Exactly solvable pieces for the spin-1/2 Heisenberg model on a modulated square lattice, J = (1/3, 1, 2/3)

Spins 1/2 sit on an infinite square lattice with a periodic pattern of couplings. Its 2D cell has eight sites (A1 to A8), and A6(0,−1) is A6 shifted by (0,−1) cells. Each cell's 16 bonds form three symmetry classes:
class 1, J₁ = 1/3: A1–A2, A3–A4, A5–A7, A6–A8 (making dimers)
class 2, J₂ = 1: A1–A6(0,−1), A1–A7, A2–A5(−1,0), A2–A8, A3–A6, A3–A7(0,1), A4–A5, A4–A8(1,0) (making squares)
class 3, J₃ = 2/3: A1–A4, A2–A3, A5–A6(1,−1), A7–A8(1,−1) (making dimers)
H = Σ J Sᵢ·Sⱼ counts each bond once, with ħ = 1. Bound the ground-state energy per site, e.

Decimal bounds are rounded outwards (lower ones down, upper ones up). Gaps and percentages come from the printed numbers.

Let cₖ be the mean of ⟨S·S⟩ over class k. The classes have 1/2, 1 and 1/2 bonds per site, so e = (1/6)c₁ + c₂ + (1/3)c₃. An operator inequality on a small piece, averaged over its symmetry copies, constrains c₁, c₂ and c₃ in any state. Minimizing e under such constraints gives a lower bound. A piece's sites are numbered as listed, and a sum of spins shares its letter with its quantum number.

Single bonds allow −3/4 ≤ c₁, c₂, c₃ ≤ 1/4, so e ≥ −9/8, with the optimum c = (−3/4, −3/4, −3/4).

Stars.
(a) On the three-arm star {A1, A2, A7, A6(0,−1)}, K = S₂+S₃+S₄ and T = S₁+K give S₁·K = (1/2)T(T+1) − (1/2)K(K+1) − 3/8, with minimum −5/4 at (K, T) = (3/2, 1) (next −3/4 at (1/2, 0), then 1/4 at (1/2, 1)). Its bonds 1–2 (class 1) and 1–3, 1–4 (class 2) give c₁ + 2c₂ ≥ −5/4, which the last optimum's −9/4 violates.
(b) The three-arm star {A1, A4, A7, A6(0,−1)} has the levels of (a). Its bonds 1–3, 1–4 (class 2) and 1–2 (class 3) give 2c₂ + c₃ ≥ −5/4, which the last optimum's −9/4 violates.
By (a) and (b), e = (1/6)(c₁ + 2c₂) + (1/3)(2c₂ + c₃) ≥ −5/24 − 5/12 = −5/8, now at c = (−1/4, −1/2, −1/4).

Complete multipartite pieces.
(c) On the square {A1, A5, A4, A7} (opposite corners first), K = S₁+S₂, L = S₃+S₄ and T = K+L give K·L = (1/2)T(T+1) − (1/2)L(L+1) − (1/2)K(K+1), with minimum −2 at (K, L, T) = (1, 1, 0) (next −1 at (1, 1, 1)). Its bonds 2–4 (class 1), 1–4, 2–3 (class 2) and 1–3 (class 3) give c₁ + 2c₂ + c₃ ≥ −2, which the last optimum's −3/2 satisfies.
They gain nothing, as c = (−1/4, −1/2, −1/4) still satisfies all 3 inequalities kept for these pieces. The others are 2c₁ + 2c₃ ≥ −2, from equal weights on the square {A1, A3, A2, A4} (opposite corners first); and 4c₂ ≥ −2, from equal weights on the square {A1, A3(0,−1), A7, A6(0,−1)} (opposite corners first).

Trial states give upper bounds.
Put A2, A4, A6 and A7 down and A1, A3, A5 and A8 up in every cell. Then 4 of 4, 8 of 8 and 4 of 4 bonds are antiparallel, so c = (−1/4, −1/4, −1/4) and e ≤ −3/8 = −0.375.
On each antiparallel bond of class 2 or 3, with i up and j down, now apply exp(−2iθ SˣᵢSʸⱼ), and write s = sin θ, u = cos θ. These gates commute, and a partner of spin S shortens a site's mean spin by u^(2S). Summing 2S over a site's partners gives m = 3. With g = uᵐ⁻¹, a gated bond's ⟨S·S⟩ is multiplied by gᵢgⱼ + s(gᵢ + gⱼ), and any other's by u^(2S) for each partner that its ends don't share:
  c₁ = −(1/4)u⁶
  c₂ = −(1/4)u⁴ − (1/2)su²
  c₃ = −(1/4)u⁴ − (1/2)su²
At s = 0.33, c ≈ (−0.17690, −0.34555, −0.34555) and e ≤ −0.4902.
Or isolate the squares {A1, A3(0,−1), A7, A6(0,−1)} and {A2, A4(−1,0), A8, A5(−1,0)}, repeated in every cell. Rotation-averaged ground states make all other bonds vanish. On {A1, A3(0,−1), A7, A6(0,−1)}, the levels are those of (c). So e ≤ (−2 × 2)/8 = −1/2 = −0.5.

Each row keeps the pieces above it, except in the last column. Gaps run from the exact fractions above to the −1/2 of the product of pieces, relative to its magnitude.
pieces added | inequalities kept for these pieces (the strongest for each left side) | e ≥ | gap | e ≥ from these and single bonds
single bonds | 6 | −1.1250 | 125% | −1.1250
stars | 8 | −0.6250 | 25% | −0.6250
complete multipartite pieces | 3 | −0.6250 | 25% | −0.7917
The last column also rests on:
  for complete multipartite pieces, e = (1/6)c₃ + (1/6)(c₁ + 2c₂ + c₃) + (1/6)(4c₂) ≥ −1/8 − 1/3 − 1/3 = −19/24
Of the inequalities kept in all rows together, six aren't printed above, as no bound in the table needs them.

So −0.6250 ≤ e ≤ −0.5000. The product of pieces, with c = (0, −1/2, 0), leaves slack 1/4 in (a) and 1/4 in (b). Multiplied by 1/6 and 1/3, that is 33% and 67% of the gap of 1/8. With e ≤ −1/2, single bonds and the lettered inequalities force c₂ ≤ −0.125.

Varying J₁ alone also uses:
  2c₂ ≥ −1, from equal weights on the two-arm star {A1, A7, A6(0,−1)}
  c₁ + 2c₂ + c₃ ≥ −3/2, from equal weights on the four-arm star {A1, A2, A4, A7, A6(0,−1)}
The bound is then a broken line:
J₁ | optimal c | e ≥
0 to 1 | (−1/4, −1/2, −1/4) | −7/12 − (1/8)J₁
1 to 2 | (−3/4, −1/4, −1/4) | −1/3 − (3/8)J₁